Cutting a C₁₂H₁₀ anion with one square and one pentagon into fragments: lower bounds in the Hubbard model

The neutral parent is C₁₂H₁₀, with the SMILES C=CC=C1C=CC=C1C1=CC=C1. Its 12 carbons, numbered in that order, have one π orbital each, and the 13 bonds are 1–2–…–12, 4–8 and 9–12. The Hamiltonian is H = −t Σ hᵢⱼ + U Σ nᵢ↑nᵢ↓, where hᵢⱼ = Σσ (c†ᵢσ cⱼσ + h.c.) hops along a bond. Here t = 1 and U = 3, so energies are in units of t.

We bound E₀, the lowest energy of this finite lattice model with 13 π electrons, using interacting pieces of at most six atoms.

Bounds are rounded outwards (lower ones down, upper ones up, after a tiny safety margin that can shift even round values), unless marked “about”. Gaps and percentages come from the printed numbers.

From above, the best determinant found gives −5.319 and a Lanczos vector of spin 1/2 over 731,808 determinants gives E₀ ≤ −6.417, with a hopping energy of −13.0. For a lower bound, put xᵢ = nᵢ − 1 and qᵢ = xᵢ²/2. Since Σxᵢ = 1, the on-site terms equal 3Σqᵢ + 1.5, and any multiple μ(Σxᵢ − 1) can be subtracted. If H is cut into pieces, E₀ is at least the sum of their lowest eigenvalues, each taken over all electron numbers N and spins S (Anderson's bound).

Start with the bonds. Each term is shared equally among those of the 13 pieces that contain it. Here μ = 2.4, which leaves a constant of 3.9. Like pieces share a row.

piece | how many | N, S | energy ≥
−h₁₂ + 3q₁ + 1.5q₂ − 2.4x₁ − 1.2x₂ | 1 | 3, 1/2 | −1.701
−h₂₃ + 1.5(q₂ + q₃) − 1.2(x₂ + x₃) | 5 | 3, 1/2 | −1.451
−h₃₄ + 1.5q₃ + q₄ − 1.2x₃ − 0.8x₄ | 5 | 2, 0 | −1.492
−h₄₈ + q₄ + q₈ − 0.8(x₄ + x₈) | 2 | 2, 0 | −1.562

So E₀ ≥ 3.9 − 1.701 − 5×1.451 − 5×1.492 − 2×1.562 = −15.640. The pieces' ground states disagree: ⟨q₃⟩ is 0.181 in {3, 4} but 0.250 in {2, 3} (the symmetry-averaged trial state has 0.131). Moving a little of a term to the piece where it contributes the higher energy raises the sum.

The next table tunes the shares, then adds a free-electron piece that spans the whole graph (its minimum is −Σ|one-electron levels|), and then lets overlapping pieces trade terms Sᵢ·Sⱼ, xᵢxⱼ and longer hops that cancel in the sum. Each entry has its own tuned μ. A piece that lies inside a larger one is dropped. A linking piece is a bond that those rings miss, with its neighbours if that makes at most six.

pieces | how many | atoms in each | equal | tuned | free piece | trades | gap/hopping energy | seconds
bonds | 13 | 2 | −15.324 | −15.151 | −10.099 | −10.099 | 28% | 1.5
stars (an atom and its neighbours) | 11 | 3–4 | −9.283 | −8.455 | −8.174 | −8.041 | 12% | 2.9
connected triples | 17 | 3 | −10.238 | −9.698 | −8.674 | −8.492 | 16% | 4.1
squares and pentagons with linking pieces | 5 | 4–6 | −8.212 | −7.265 | −7.265 | −7.065 | 5.0% | 9.6
connected sets of four | 23 | 4 | −10.260 | −7.428 | −7.428 | −7.211 | 6.1% | 15
bonds with all their neighbours | 9 | 4–6 | −8.514 | −7.189 | −7.189 | −6.908 | 3.8% | 25

For the bonds with all their neighbours, the three steps remove 63%, 0% and 13% of the equal shares' gap. Without the free piece, the tuned bonds do worse than simply dropping U, which gives about −14.75.

Here is a whole certificate on the bonds with all their neighbours, with the shares from the column “tuned” rounded. Here μ = 0.8, which leaves a constant of 2.3. Two pieces are left with no terms. A piece's slack is its mean in the trial state less its bound.

piece | copies | N, S | energy ≥ | slack
−(h₁₂ + h₂₃) − 0.3h₃₄ + 3(q₁ + q₂) + 2.25q₃ + 0.3q₄ − 0.8(x₁ + x₂) − 0.6x₃ − 0.15x₄ | 1 | 4, 0 | −1.787 | 0.133
−0.4h₃₄ − 0.5h₄₅ − 0.3h₄₈ − 0.15h₅₆ + 0.4q₃ + 1.35q₄ + 1.1q₅ + 0.15q₆ + 0.1q₈ − 0.1(x₃ + x₆) − 0.3(x₄ + x₅) | 1 | 5, 1/2 | −1.058 | 0.129
−0.3(h₃₄ + h₄₅ + h₇₈) − 0.45h₄₈ − 0.25h₈₉ + 0.35q₃ + 1.1(q₄ + q₈) + 0.3(q₅ + q₇) + 0.25q₉ − 0.1(x₃ + x₇) − 0.25(x₄ + x₈) − 0.05(x₅ + x₉) | 1 | 6, 0 | −1.228 | 0.165
−0.2h₄₅ − 0.45h₅₆ − 0.3h₆₇ + 0.15q₄ + 1.1q₅ + 1.15q₆ + 0.3q₇ − 0.1(x₄ + x₇) − 0.25(x₅ + x₆) | 1 | 4, 0 | −0.810 | 0.069
−0.25h₄₈ − 0.15h₆₇ − 0.45h₇₈ − 0.3h₈₉ + 0.1(q₄ + q₆) + 0.9q₇ + 1.15q₈ + 0.25q₉ − 0.1x₆ − 0.25(x₇ + x₈) − 0.05x₉ | 1 | 6, 1 | −0.925 | 0.115
−0.4h₅₆ − 0.55h₆₇ − 0.25h₇₈ + 0.5q₅ + 1.6q₆ + 1.5q₇ + 0.2q₈ − 0.2x₅ − 0.35(x₆ + x₇) − 0.1x₈ | 1 | 4, 0 | −0.975 | 0.084
−0.45h₈₉ − (h₉,₁₀ + h₉,₁₂ + h₁₀,₁₁ + h₁₁,₁₂) + 0.45q₈ + 2.5q₉ + 3(q₁₀ + q₁₁ + q₁₂) − 0.2x₈ − 0.7x₉ − 0.8(x₁₀ + x₁₁ + x₁₂) | 1 | 6, 0 | −2.752 | 0.121

So E₀ ≥ 2.3 − 1.787 − 1.058 − 1.228 − 0.810 − 0.925 − 0.975 − 2.752 = −7.235. The slacks add up to 0.816, which is this certificate's gap up to rounding, and 20% of that lies in the piece on {3, 4, 5, 7, 8, 9}. The best entry in the table of all the cuts gives −6.908 ≤ E₀ ≤ −6.417.